Ground-state bootstrap of a triangle of double wells

On the whole of ℝ³, with ħ = 1, H = ½(p_x² + p_y² + p_z²) + V and
  V = −0.5(x² + y² + z²) + 0.1(x⁴ + y⁴ + z⁴) + 0.5[(x − y)² + (x − z)² + (y − z)²].
Bound the ground energy E₀ on both sides.

Bounds, including derived ones, are rounded outwards (lower ones down, upper ones up). Widths and growth factors come from the printed numbers, and keep two significant digits.

Expanded, V = 0.1x⁴ + 0.1y⁴ + 0.1z⁴ + 0.5x² − xy − xz + 0.5y² − yz + 0.5z². The ground state is invariant under (x, y, z) → (−x, −y, −z), (y, z) → (z, y) and (x, y) → (y, x). The partial derivatives of V are
  V_x = 0.4x³ + x − y − z
  V_y = 0.4y³ − x + y − z
  V_z = 0.4z³ − x − y + z
Stationarity, ⟨[H, O]⟩ = 0, gives
  O = xp_x: ⟨p_x²⟩ = 0.4⟨x⁴⟩ + ⟨x²⟩ − ⟨xy⟩ − ⟨xz⟩
So E₀ = ⟨ε⟩, with ε = 0.3x⁴ + 0.3y⁴ + 0.3z⁴ + x² − 2xy − 2xz + y² − 2yz + z².

Every state has ⟨O†O⟩ ≥ 0, and the ground state also has ⟨O†[H, O]⟩ ≥ 0, as O cannot lower its energy. For O = ∂_x + W, with a polynomial W, these are ⟨P⟩ ≥ 0 and ⟨N⟩ ≥ 0, where
  P = xV_x + W² − W_x, N = ½V_xx − 2WV_x + 0.5|∇W|², and likewise in the other variables.

From below:
  O = ∂_x + 1.2x − 0.5y − 0.5z: P₁ = 0.4x⁴ + 2.44x² − 2.2xy − 2.2xz + 0.25y² + 0.5yz + 0.25z² − 1.2
  O = ∂_y − 0.5x + 1.2y − 0.5z: P₂ = 0.4y⁴ + 0.25x² − 2.2xy + 0.5xz + 2.44y² − 2.2yz + 0.25z² − 1.2
  O = ∂_z − 0.5x − 0.5y + 1.2z: P₃ = 0.4z⁴ + 0.25x² + 0.5xy − 2.2xz + 0.25y² − 2.2yz + 2.44z² − 1.2
  ε − 0.5P₁ − 0.5P₂ − 0.5P₃ = 0.1x⁴ + 0.1y⁴ + 0.1z⁴ − 0.47x² − 0.05xy − 0.05xz − 0.47y² − 0.05yz − 0.47z² + 1.8
This equals −0.27 + Σ vᵀGv, where the positive pivots of G's Gaussian elimination show that it is a sum of squares:
  v = (z², y², x², 1), G = [0.1, 0, 0, −0.26025; 0, 0.1, 0, −0.26025; 0, 0, 0.1, −0.26025; −0.26025, −0.26025, −0.26025, 2.07], pivots ≈ 0.10, 0.10, 0.10, 0.038
  v = (z, y, x), G = [0.0505, −0.025, −0.025; −0.025, 0.0505, −0.025; −0.025, −0.025, 0.0505], pivots ≈ 0.051, 0.038, 0.0015
Hence E₀ ≥ −0.27.

From above:
  O = ∂_x + 1.2x − 0.1y − 0.1z: N₄ = −0.96x⁴ + 0.08x³y + 0.08x³z − 1.8x² + 2.6xy + 2.6xz − 0.2y² − 0.4yz − 0.2z² + 1.23
  O = ∂_y − 0.1x + 1.2y − 0.1z: N₅ = 0.08xy³ − 0.96y⁴ + 0.08y³z − 0.2x² + 2.6xy − 0.4xz − 1.8y² + 2.6yz − 0.2z² + 1.23
  O = ∂_z − 0.1x − 0.1y + 1.2z: N₆ = 0.08xz³ + 0.08yz³ − 0.96z⁴ − 0.2x² − 0.4xy + 2.6xz − 0.2y² + 2.6yz − 1.8z² + 1.23
  −ε − 0.4N₄ − 0.4N₅ − 0.4N₆ = 0.084x⁴ − 0.032x³y − 0.032x³z − 0.032xy³ − 0.032xz³ + 0.084y⁴ − 0.032y³z − 0.032yz³ + 0.084z⁴ − 0.12x² + 0.08xy + 0.08xz − 0.12y² + 0.08yz − 0.12z² − 1.476
This equals −1.66 + vᵀGv:
  v = (z², yz, y², xz, xy, x², 1), G = [0.084, −0.016, −0.01, −0.016, −0.01, −0.01, −0.06; −0.016, 0.02, −0.016, 0.01, 0.01, −0.01, 0.04; −0.01, −0.016, 0.084, −0.01, −0.016, −0.01, −0.06; −0.016, 0.01, −0.01, 0.02, 0.01, −0.016, 0.04; −0.01, 0.01, −0.016, 0.01, 0.02, −0.016, 0.04; −0.01, −0.01, −0.01, −0.016, −0.016, 0.084, −0.06; −0.06, 0.04, −0.06, 0.04, 0.04, −0.06, 0.184], pivots ≈ 0.084, 0.017, 0.064, 0.014, 0.013, 0.041, 0.015
Hence E₀ ≤ 1.66.

Give weight 1 to x, y and z and weight 2 to each momentum. Both conditions, for all O up to a total weight, and stationarity, for products of two such O, form a semidefinite program in the moments. Its least and greatest ⟨H⟩ bound E₀, and its duals are checked exactly. The width between the bounds is relative to the zero-point energy, E₀ − min V ≈ 2.74.

constraints | free moments | lower | upper | width | seconds
⟨V⟩ with position moments only | 6 | −1.8751 | none | — | 0.02
weight 2, without ⟨O†[H, O]⟩ ≥ 0 | 6 | −0.13 | none | — | 0.02
weight 2 (13 operators) | 6 | −0.13 | 1.39 | 0.55 | 0.05
weight 3 (32 operators) | 15 | 0.800 | 1.19 | 0.14 | 0.1
weight 4 (71 operators) | 29 | 0.8637 | 0.939 | 0.027 | 0.5
weight 5 (140 operators) | 54 | 0.86780 | 0.886 | 0.0066 | 3
weight 6 (259 operators) | 92 | 0.8679661 | 0.86871 | 2.7×10⁻⁴ | 33

Trial states give E₀ ≤ 0.99 (Hartree product) and E₀ ≤ 0.8679717 (24 oscillator states a variable). The bootstrap's upper bound passes the first at weight 4.

With constraints left out at weight 5, each bound's distance from the opposite end of the best interval, [0.8679661, 0.8679717], grows by the factor in brackets:

restriction | lower | upper
no product of two momenta | 0.8622 (×34) | 0.925 (×3.2)
no O above weight 2 mixes variables | 0.847 (×120) | 1.07 (×11)
no O above weight 2 mixes three variables | 0.86760 (×2.2) | 0.890 (×1.2)
⟨O†O⟩ only without momenta | 0.86751 (×2.7) | 0.903 (×1.9)
⟨O†[H, O]⟩ ≥ 0 only to weight 4, stationarity kept | 0.8637 (×25) | 0.939 (×3.9)

The same constraints bound other means. The further columns are uncertified.

mean of | certified at weight 5 | a loose optimum at weight 2, without ⟨O†[H, O]⟩ ≥ 0 | Hartree product state
x² | [1.763, 1.844] | 2.51 | 1.96
xy | [1.510, 1.594] | 2.22 | 1.68
x⁴ | [5.15, 5.47] | 6.31 | 5.75
p_x² | [0.804, 0.842] | 0.59 | 0.90

The covariance of x and y is in [1.510, 1.594], so they are correlated. O = x + 0.75y + 0.75z − 0.03x³ − 0.01x²y − 0.01x²z − 0.12xy² − 0.12xz² has zero mean, ⟨O[H, O]⟩ ≤ 0.3557 and ⟨O²⟩ ≥ 5.5061, so E₁ − E₀ ≤ 0.065 (diagonalization gives 0.040). The harmonic approximation min V + ½Σω, with min V ≈ −1.875 and ω ≈ 1.41, 2.24, 2.24, gives 1.07, which is provably too high.